One electron on the bare nuclei of C₄H₈S (SMILES C=CCSC)

The 13 nuclei of C₄H₈S are fixed by this idealized Z-matrix, in bohr and degrees:
C1
C2 C1 2.55
C3 C2 2.85 C1 125
S4 C3 3.45 C2 109 C1 120
C5 S4 3.4 C3 98 C2 180
H6 C1 2.05 C2 122 C3 0
H7 C1 2.05 C2 121 C3 180
H8 C2 2.05 C1 119 H6 180
H9 C3 2.05 C2 109 C1 −120
H10 C3 2.05 C2 111 C1 0
H11 C5 2.05 S4 110 C3 60
H12 C5 2.05 S4 109 C3 180
H13 C5 2.05 S4 110 C3 −60
One nonrelativistic electron in ℝ³ has H = −½Δ − Σ Zᵢ/rᵢ in atomic units. We enclose the deepest levels of this ion, C₄H₈S⁴⁷⁺.

Bounds are rounded outwards (lower ones down, upper ones up). Percentages come from the printed numbers.

Near a nucleus Z, the other 12 attract by Φ + U₁ + U₂ + …, where the multipole Uₗ has the angular mean square (Mₗrˡ)²/(2l+1), so M₁ is the field. Its 1s level should be near e = −Z²/2 − Φ. Distances are shown rounded, but all sums use them unrounded.
S4: Φ = 6/7.17 + 6/5.14 + 6/3.45 + 6/3.4 + 1/7.80 + 1/8.76 + 1/5.64 + 1/4.57 + 1/4.55 + 2×1/4.53 + 1/4.51 ≈ 7.030, so e ≈ −135.030. The fields, 0.52 from C5, 0.50 from C3, 0.23 from C2, 0.12 from C1 and 8 more, combine to M₁ = 0.947; M₂ = 0.219 and M₃ = 0.076.

Cutting space into disjoint balls and their exterior, with Neumann conditions, lowers every level. For a nucleus alone in a ball of radius d, the slopes of hydrogen's regular s and p solutions at Zd give floors, in units of Z²: S (d = 0.9) has its first two levels above −0.501×256 and −0.127×256; C (d = 0.7) has no level under −0.522×36; H (d = 0.6) has no level under −2.557. In S4's ball the others attract by at most Σ Z/(distance − 0.9) ≈ 6/6.27 + 6/4.24 + 6/2.55 + 6/2.5 + 1/6.90 + 1/7.86 + 1/4.74 + 1/3.67 + 1/3.65 + 2×1/3.63 + 1/3.61, which rounds up to 9.0. The exterior's potential is harmonic, so it is lowest on some ball's surface. For each ball, here are that attraction, the floors under its first two levels, and the floor under the potential on its surface.
ball | others | first | second | surface
C1 | 10.4 | −29.2 | – | −19.0
C2 | 12.9 | −31.7 | – | −21.5
C3 | 14.2 | −33.0 | – | −22.8
S4 | 9.0 | −137.3 | −41.6 | −26.8
C5 | 11.8 | −30.6 | – | −20.4
H10 (the worst H) | 14.1 | −16.7 | – | −15.8
So at most one level lies under ρ = −41.6, set by S4's second level, and the ground energy is at least −137.3, against −1152 for the united atom. The balls tried give no ρ a full hartree above the 1s levels of C, so those aren't enclosed.

With that count, Temple's lower bound lies about σ²/(−41.6 − e) under the energy of a trial function with variance σ². A plain 1s has σ² ≈ M₁²/Z² + 9M₂²/2Z⁴ + 45M₃²/Z⁶. The factor 1 + Σ Uₗ(1/(lZ²) + r/((l+1)Z)), over l ≤ L, cancels those multipoles and gains about 9M₁²/4Z⁴ + 15M₂²/2Z⁶ + 525M₃²/8Z⁸.
S4: σ² ≈ 0.947²/256 + 0.219²/14564 + 0.076²/372827 ≈ 0.0035, and with every remainder bounded it is at most 0.0036, costing 0.0036/93.4 = 3.9×10⁻⁵. Polarizing gains 3.1×10⁻⁵ + 2.1×10⁻⁸ + 8.8×10⁻¹¹, and leaves σ² ≤ 3.4×10⁻⁶, 2.3×10⁻⁸, 6.9×10⁻⁹ for L = 1, 2, 3.

Temple's and Ritz's bounds take 0.1 s of interval arithmetic. The table has the level's enclosure without polarization, its widths before rounding as L grows, and the best enclosure.
level | near | L=0 | widths at L=1, 2, 3 | best | width/Φ
1 | S4 | [−135.029666, −135.029628] | 4×10⁻⁸, 2×10⁻¹⁰, 7×10⁻¹¹ | [−135.029658877, −135.029658876] | 1×10⁻⁸%

To more digits S4's e is in [−135.0296281, −135.0296280], so level 1 lies between 3.07×10⁻⁵ and 3.09×10⁻⁵ below it. The balls' −137.3 was 1.7% too low.